Ground state of 28 particles with the inverse-cube repulsion 1/r³ on an oblate spheroid

28 identical classical particles lie on the spheroid ρ² + (z/0.5)² = 1 (ρ is the distance from the z axis). Each of the 378 pairs adds v = 1/r³, with r the straight-line distance. Enclose the lowest energy E₀ over all configurations.

Bounds are rounded outwards (lower ones down, upper ones up). Gaps come from the printed bounds.

The tangent in r² at r = 1.44 gives v ≥ 0.83724 − 0.24226r² (rounded outwards). All points lie in a ball of squared radius 1, so Σ_pairs r² ≤ 784, and E₀ ≥ 126. A regular 28-gon at ρ = 1 has the distances 0.224, 0.445, 0.661, 0.868, 1.064, 1.247, 1.414, 1.564, 1.693, 1.802, 1.888, 1.95, 1.987, 2. Unrounded, they give v = 89.1, 11.3, 3.47, 1.53, 0.830, 0.516, 0.354, 0.262, 0.206, 0.171, 0.149, 0.135, 0.127, 0.125, so E₀ ≤ 3030.

The best of 600 numerical descents (point group C2h), with its particles grouped by place on the meridian, and with distances and energies from the unrounded positions:
particles | ρ | z | azimuths φ (°) | nearest r | Σv within
1 | 4×10⁻⁶ | 0.5 | – | 0.643 | 0
7 | 0.63 to 0.65 | 0.38 to 0.39 | 24 75 126 178 230 280 332 | 0.54 to 0.55 | 51.27
12 | 1 | −0.05 to 0.05 | 0 30 60 90 121 150 180 210 240 270 301 330 | 0.52 | 105.97
7 | 0.63 to 0.65 | −0.39 to −0.38 | 50 100 152 204 255 306 358 | 0.54 to 0.55 | 51.27
1 | 4×10⁻⁶ | −0.5 | – | 0.643 | 0
Pairs between rows add 25.34 (1 with 2), 8.64 (1 with 3), 5.38 (1 with 4), 1.00 (1 with 5), 126.56 (2 with 3), 43.13 (2 with 4), 5.38 (2 with 5), 126.56 (3 with 4), 8.64 (3 with 5), 25.34 (4 with 5). The total, verified and rounded up, gives E₀ ≤ 584.5.

Let K(x, x′) = Σ_m K_m(s, s′) cos m(φ − φ′), s being the place on the meridian. If each K_m is a positive semidefinite form in a few functions of s, then Σ_ij K, with i = j included, is a sum of squares. Subtracting it and sharing the one-body terms among the pairs gives E₀ ≥ 378 min [v − 2K(x, x′) + W(x) + W(x′)] with W = −K(x, x)/27. With functions adapted to the trial configuration above, a semidefinite program picks K at sampled positions, and the minimum is then bounded rigorously on small cells that cover all positions. Its dual, the relaxed optimum, is a pair distribution that no configuration need have. The table gives its (uncertified) particle count and mean z in zones cut midway between the rows above. Gaps are relative to 28a|v′(a)| = 522, with a = 0.544 the median nearest distance.
functions for m = 0, 1, … | relaxed optimum | lower bound | gap | seconds
4 3 1 1 1 | 2.37 at 0.5, 3.19 at 0.4, 16.87 at ≈0, 3.01 at −0.4, 2.56 at −0.5 | 378 | 40% | 4.1
6 4 3 3 1 1 1 | 0.52 at 0.49, 5.75 at 0.42, 15.41 at ≈0, 5.8 at −0.42, 0.52 at −0.49 | 501.5 | 16% | 4.5
9 6 5 4 4 3 2 1 1 1 | 1.01 at 0.5, 7.04 at 0.38, 11.9 at ≈0, 7.05 at −0.38, 1 at −0.5 | 568.2 | 3.1% | 5.4
11 9 8 7 7 6 5 4 3 3 2 1 1 1 | 1.06 at 0.5, 7.31 at 0.37, 11.28 at ≈0, 7.29 at −0.37, 1.06 at −0.5 | 578.8 | 1.1% | 9.5
13 12 10 9 9 8 7 6 5 5 4 3 2 2 1 1 | 1.18 at 0.49, 6.81 at 0.38, 12.01 at ≈0, 6.83 at −0.38, 1.17 at −0.49 | 579.1 | 1.0% | 15

A harmonic costs nothing on a thin ring where its own sum vanishes. On the trial's largest row, the unrounded angles give Σ_ij cos m(φ − φ′) = 0, 0.01, 0, 8×10⁻⁶, 0, 1×10⁻⁷, 0, 2×10⁻⁶, 0, 0.18, 0, 143.49, 0, 0.35 for m = 1 to 14. Of the best kernel's gap of 5.4 (with shares from unrounded values), 13% is the trial's Σ_ij K, led by m = 5 (6%) and m = 7 (4%). Passing from sampled positions to whole cells loses 61%, and the rest is pairs above the minimum.

The number n of particles with |z| < 0.5 cos(3π/32) ≈ 0.478 is 26 in the trial and 25.75 in the best kernel's relaxed optimum. Adding up the table's zones by their means would give 25.65, but the cut runs through a zone. Once n is fixed, pairs with two, one or no particles there can have separate minima. For n = 26 a new kernel gives 325 × 1.5333 + 52 × 1.5311 + 1 × 1.5307 ≥ 579.4. One more kernel is made for n = 0 to 25 together and one for n = 27 to 28 together (26 s in all), and each n takes the best bound from any kernel, the earlier ones included:
n | E, at least
0 to 13 | 584.7
14 | 584.4
15 | 584.1
16 | 583.9
17 | 583.5
18 | 583.2
19 | 582.8
20 | 582.5
21 | 582.1
22 | 581.6
23 | 581.2
24 | 580.7
25 | 580.2
26 | 579.7
27 | 579.5
28 | 579.6
Bounds above 584.5 rule out all but n = 14 to 28 for a ground state. In all, 579.5 ≤ E₀ ≤ 584.5, a gap of 0.96% against the tangent's 88%.